He₂³⁺ at a bond length of 1 in a spheroidal cavity: a lower bound from the local energy, built term by term

An electron moves around two fixed nuclei on the z axis: A, of charge 2, at z = −0.5, and B, of charge 2, at z = 0.5. Its distances are a from A and b from B. A hard wall confines it to a + b ≤ 4. E is the ground-state energy. In atomic units, without the constant Coulomb energy between A and B,
  H = −∇²/2 + V, with V = −2/a − 2/b.
A large variational calculation gives E ≈ −4.38138 (computed). The task is to prove a lower bound without a basis set.

Use the prolate spheroidal coordinates λ = a + b and μ = a − b, and let p = λ² − μ², so that 1 ≤ λ ≤ 4, −1 ≤ μ ≤ 1 and V = −8λ/p. The lowest state is unique and has no nodes, so it is a function of λ and μ that is even in μ. With Δ = ∇²,
  |∇λ|² = 4(λ² − 1)/p, |∇μ|² = 4(1 − μ²)/p, ∇λ·∇μ = 0, Δλ = 8λ/p, Δμ = −8μ/p.

The local energy of φ = exp(−S) is
  W = Hφ/φ = V + ΔS/2 − |∇S|²/2.
For any state ψ of this form, integration by parts gives ⟨ψ|H − W|ψ⟩ = ∫|∇ψ − ψ∇φ/φ|²/2 ≥ 0, so E ≥ inf W (Barta's inequality). Here S must be finite inside the region. It may have cusps, but no kink across a surface, which would add a delta function to W. W is concave in the coefficients of S, so optimizing them is a convex problem with one constraint for each configuration, and only a few constraints are active. Adding a multiple of f to S changes W at the rate Δf/2 − ∇S·∇f. It can raise the best bound by at most its coefficient times the sum of these rates, weighted by the active constraints' Lagrange multipliers. Limits are for ε → 0⁺. Where W diverges, the constraint is that its leading coefficient is not negative, and the rates are those of that coefficient. The rates use the printed coefficients. Multipliers and optimized values are only computed. The multipliers add up to 1, apart from those where W diverges, and negligible ones are left out. “Proved” means that W ≥ the bound, with its denominators cleared, was verified rigorously for all configurations by Bernstein subdivision. Proved bounds are rounded down, and the gaps and their percentages come from the bounds and E as printed.

Start with S = αλ + β ln(4 − λ), for which
  W = 4(α − 2)λ/p − 4βλ/(p(4 − λ)) − 2β(λ² − 1)/(p(4 − λ)²) − 2(α − β/(4 − λ))²(λ² − 1)/p.
With β = 0 and α = 2, E ≥ −8 is proved, which leaves a gap of 3.6 to the computed E.
At the optimum, the active constraints are:
  (1) λ = 2, μ = 1 (on the axis, 0.50 from B): W = −2α² + 2αβ − β²/2 + 8α/3 − 11β/6 − 16/3, multiplier 1
  (2) λ = 1 + ε, μ = 1 (at B): εW → 2α − 2β/3 − 4, multiplier 2.7
  (3) λ = 4 − ε, μ = 0 (at the wall, in the midplane): ε²W → −15β²/8 − 15β/8, multiplier 0.21

Each new term comes from a scan of simple ones, with constants sized from the variational wave function. Every candidate in turn is added, with all the coefficients roughly optimized, and one is picked by how much of the gap it closes, with a penalty for a long Δf. The other candidates shown are sampled afterwards, favouring those that gain, but leaving out any that beat it or nearly tie. Pairs of the candidates shown are tried too, though some may be skipped. A pair is kept only if it looks clearly better than those tried that include the term picked and have no tiny coefficient. The search also tries dropping a term that it added earlier, or changing any constant in it. These tries are reported only when they are adopted.

Round 1. About 45 candidates are tried for a term γf, including these:
  f = ln(λ² + μ²), Δf = 8(2 + λ² + μ²)/(λ² + μ²)².
  f = ln(4 + λ), Δf = (8λ/(4 + λ) − 4(λ² − 1)/(4 + λ)²)/p.
  f = 1/λ², Δf = 8(1/λ² − 3/λ⁴)/p.
  f = μ²/(1 + μ²), Δf = (8(1 − 3μ²)/(1 + μ²) + 8(7μ⁴ − 5μ²)/(1 + μ²)² + 32(μ⁴ − μ⁶)/(1 + μ²)³)/p.
  f = μ⁴/λ², Δf = 24(2μ²/λ² − μ⁴/λ⁴ − 3μ⁴/λ²)/p.
  f = μ², Δf = 8(1 − 3μ²)/p.
With all the coefficients optimized again:
  f | rates at (1), (2), (3) | weighted sum | best γ | bound
  ln(λ² + μ²) | −5.3, 0, 0 | −5.3 | −0.52 | −6.2
  ln(4 + λ) | −0.94, 0.4, 0 | 0.14 | no gain (meaning under about 1% of what is left to gain)
  1/λ² | 2.1, −4, 0 | −8.7 | no gain
  μ²/(1 + μ²) | −0.67, −1, 0 | −3.4 | −0.91 | −5.5
  μ⁴/λ² | 0.75, −12, 0 | −32 | −0.35 | −5.7
  μ² | −2.7, −4, 0 | −14 | −0.38 | −4.5
Keep μ², so that S = αλ + β ln(4 − λ) + γμ².
With γ = −0.38, β = −0.3 and α = 1.239, E ≥ −4.513 is proved, which leaves a gap of 0.13.
At the optimum, the active constraints are:
  (1) λ = 1.35, μ = 0.68 (0.34 from B): multiplier 0.88
  (2) λ = 3.2, μ = 0.7 (1.3 from B): multiplier 0.12

Round 2. About 40 candidates are tried for a term δf, including these:
  f = μ⁴/λ².
  f = μ⁶, Δf = 24(5μ⁴ − 7μ⁶)/p.
  f = 1/λ, Δf = −8/(λ³p).
  f = ln(λ² + μ²).
  f = ln(1 + μ²), Δf = (8(1 − 3μ²)/(1 + μ²) + 16(μ⁴ − μ²)/(1 + μ²)²)/p.
One more from the sample is left out, because its weighted sum of rates is unreliable.
With all the coefficients optimized again:
  f | rates at (1), (2) | weighted sum | best δ | bound
  μ⁴/λ² | 1.9, 0.13 | 1.7 | 0.022 | −4.477
  μ⁶ | 4.0, 0.58 | 3.6 | 0.014 | −4.469
  1/λ | 0.60, 0.58 | 0.60 | 0.048 | −4.485
  ln(λ² + μ²) | −0.096, −3.2 | −0.47 | −0.057 | −4.485
  ln(1 + μ²) | −0.70, −0.12 | −0.63 | −0.11 | −4.447
Keep ln(1 + μ²), so that S = αλ + β ln(4 − λ) + γμ² + δ ln(1 + μ²).
With δ = −0.11, γ = −0.305, β = −0.3 and α = 1.228, E ≥ −4.45 is proved, which leaves a gap of 0.069.
At the optimum, the active constraints are:
  (1) λ = 1.35, μ = 0.78 (0.29 from B): multiplier 0.51
  (2) λ = 1.35, μ = 0 (in the midplane): multiplier 0.37
  (3) λ = 3.2, μ = 0.8 (1.2 from B): multiplier 0.12
Constraint (2) lies on μ = 0, where
  W = 4(γ + δ)/λ² + 4(α − 2)/λ − 4β/(λ(4 − λ)) − 2β(λ² − 1)/(λ²(4 − λ)²) − 2(α − β/(4 − λ))²(λ² − 1)/λ².

Round 3. About 35 candidates are tried for a term ηf, including these:
  f = ln(0.5 + λ), Δf = (8λ/(0.5 + λ) − 4(λ² − 1)/(0.5 + λ)²)/p.
  f = μ⁴/λ².
  f = ln(λ² + μ²).
  f = ln(3 + λ²), Δf = (8(3λ² − 1)/(3 + λ²) + 16(λ² − λ⁴)/(3 + λ²)²)/p.
  f = 1/λ².
With all the coefficients optimized again:
  f | rates at (1), (2), (3) | weighted sum | best η | bound
  ln(0.5 + λ) | 0.044, 0.029, −1.4 | −0.13 | −0.20 | −4.422
  μ⁴/λ² | 1.4, 0, 0.17 | 0.73 | 0.010 | −4.441
  ln(λ² + μ²) | −0.56, 1.0, −3.2 | −0.30 | −0.016 | −4.444
  ln(3 + λ²) | 0.59, 0.39, −2.5 | 0.15 | 0.27 | −4.415
  1/λ² | 1.8, 1.2, 0.41 | 1.4 | 0.018 | −4.425
Keep ln(3 + λ²), so that S = αλ + β ln(4 − λ) + γμ² + δ ln(1 + μ²) + η ln(3 + λ²).
With η = 0.27, δ = −0.11, γ = −0.301, β = −0.326 and α = 1.064, E ≥ −4.416 is proved, which leaves a gap of 0.035.
At the optimum, the active constraints are:
  (1) λ = 1.54, μ = 0 (in the midplane): multiplier 0.45
  (2) λ = 1.53, μ = 0.78 (0.38 from B): multiplier 0.33
  (3) λ = 3.1, μ = 0 (in the midplane): multiplier 0.12
  (4) λ = 1, μ = 0.78 (between A and B, 0.11 from B): multiplier 0.1
Constraint (4) lies on λ = 1, where
  W = 4γ + 4δ/(1 + μ²) − 8δμ²/((1 + μ²)(1 − μ²)) − 8δμ²/(1 + μ²)² + 2(6α − 2β + 3η − 12)/(3(1 − μ²)) − 8γμ²/(1 − μ²) − 2(2γμ + 2δμ/(1 + μ²))².

Round 4. Try other constants in the term ln(1 + μ²), written as ln(k + μ²):
  k = 0.2: −4.442
  k = 0.5: −4.425
  k = 3: −4.404
  k = 5: −4.403
Keep k = 5, so that S = αλ + β ln(4 − λ) + γμ² + δ ln(5 + μ²) + η ln(3 + λ²).
With η = 0.27, δ = −1.7, γ = −0.0643, β = −0.329 and α = 1.0601, E ≥ −4.404 is proved, which leaves a gap of 0.023.
At the optimum, the active constraints are:
  (1) λ = 1.54, μ = 0.49 (0.53 from B): multiplier 0.51
  (2) λ = 1.54, μ = 1 (on the axis, 0.27 from B): multiplier 0.19
  (3) λ = 1, μ = 0.5 (between A and B, 0.25 from B): multiplier 0.18
  (4) λ = 3.1, μ = 0.5 (1.3 from B): multiplier 0.12
Constraint (2) lies on μ = 1, where
  W = 4η/(3 + λ²) + 8ηλ²/((3 + λ²)(λ² − 1)) − 8ηλ²/(3 + λ²)² − 4βλ/((4 − λ)(λ² − 1)) − 2β/(4 − λ)² − 4(6γ + δ)/(3(λ² − 1)) + 4(α − 2)λ/(λ² − 1) − 2(α + 2ηλ/(3 + λ²) − β/(4 − λ))².

Round 5. About 35 candidates are tried for a term ζf, including these:
  f = ln(λ² + μ²).
  f = μ⁴/λ².
  f = 1/(1.3 + μ) + 1/(1.3 − μ), Δf = (8μ/(1.3 + μ)² + 8(1 − μ²)/(1.3 + μ)³ − 8μ/(1.3 − μ)² + 8(1 − μ²)/(1.3 − μ)³)/p.
  f = ln(1 + λ²), Δf = (8(3λ² − 1)/(1 + λ²) + 16(λ² − λ⁴)/(1 + λ²)²)/p.
  f = 1/λ.
With all the coefficients optimized again:
  f | rates at (1), (2), (3), (4) | weighted sum | best ζ | bound
  ln(λ² + μ²) | −1.2, −3.0, 9.6, −3.1 | 0.17 | no gain
  μ⁴/λ² | 0.89, −2.3, 4.8, 0.071 | 0.89 | no gain
  1/(1.3 + μ) + 1/(1.3 − μ) | 2.5, −32, 7.1, 0.57 | −3.5 | −0.00036 | −4.4025
  ln(1 + λ²) | −0.842, −1.31, 5.33, −2.86 | −0.062 | −0.045 | −4.4023
  1/λ | 0.95, 1.5, −5.3, 0.58 | −0.11 | −0.095 | −4.3978
Keep 1/λ, so that S = αλ + β ln(4 − λ) + γμ² + δ ln(5 + μ²) + η ln(3 + λ²) + ζ/λ.
With ζ = −0.09, η = 0.76, δ = −1.7, γ = −0.064, β = −0.54 and α = 0.6586, E ≥ −4.3983 is proved, which leaves a gap of 0.017.

So far, S = 0.6586λ − 0.54 ln(4 − λ) − 0.064μ² − 1.7 ln(5 + μ²) + 0.76 ln(3 + λ²) − 0.09/λ
gives E ≥ −4.3983. The gap is 0.47% of the first one. Optimized, all the terms give −4.3978, and leaving out one that was added earlier would give:
  without μ²: −4.416
  without ln(5 + μ²): −4.472
  without ln(3 + λ²): −4.411

The search went further. Those steps are left out, as each gained little or was not proved, but they did lead to a better bound. The best one proved is E ≥ −4.3974, which leaves a gap of 0.016, and comes from
  S = 0.6235λ − 0.559 ln(4 − λ) − 0.0524μ² − 1.76 ln(5 + μ²) + 0.8 ln(3 + λ²) − 0.1/λ − 0.0006μ⁶.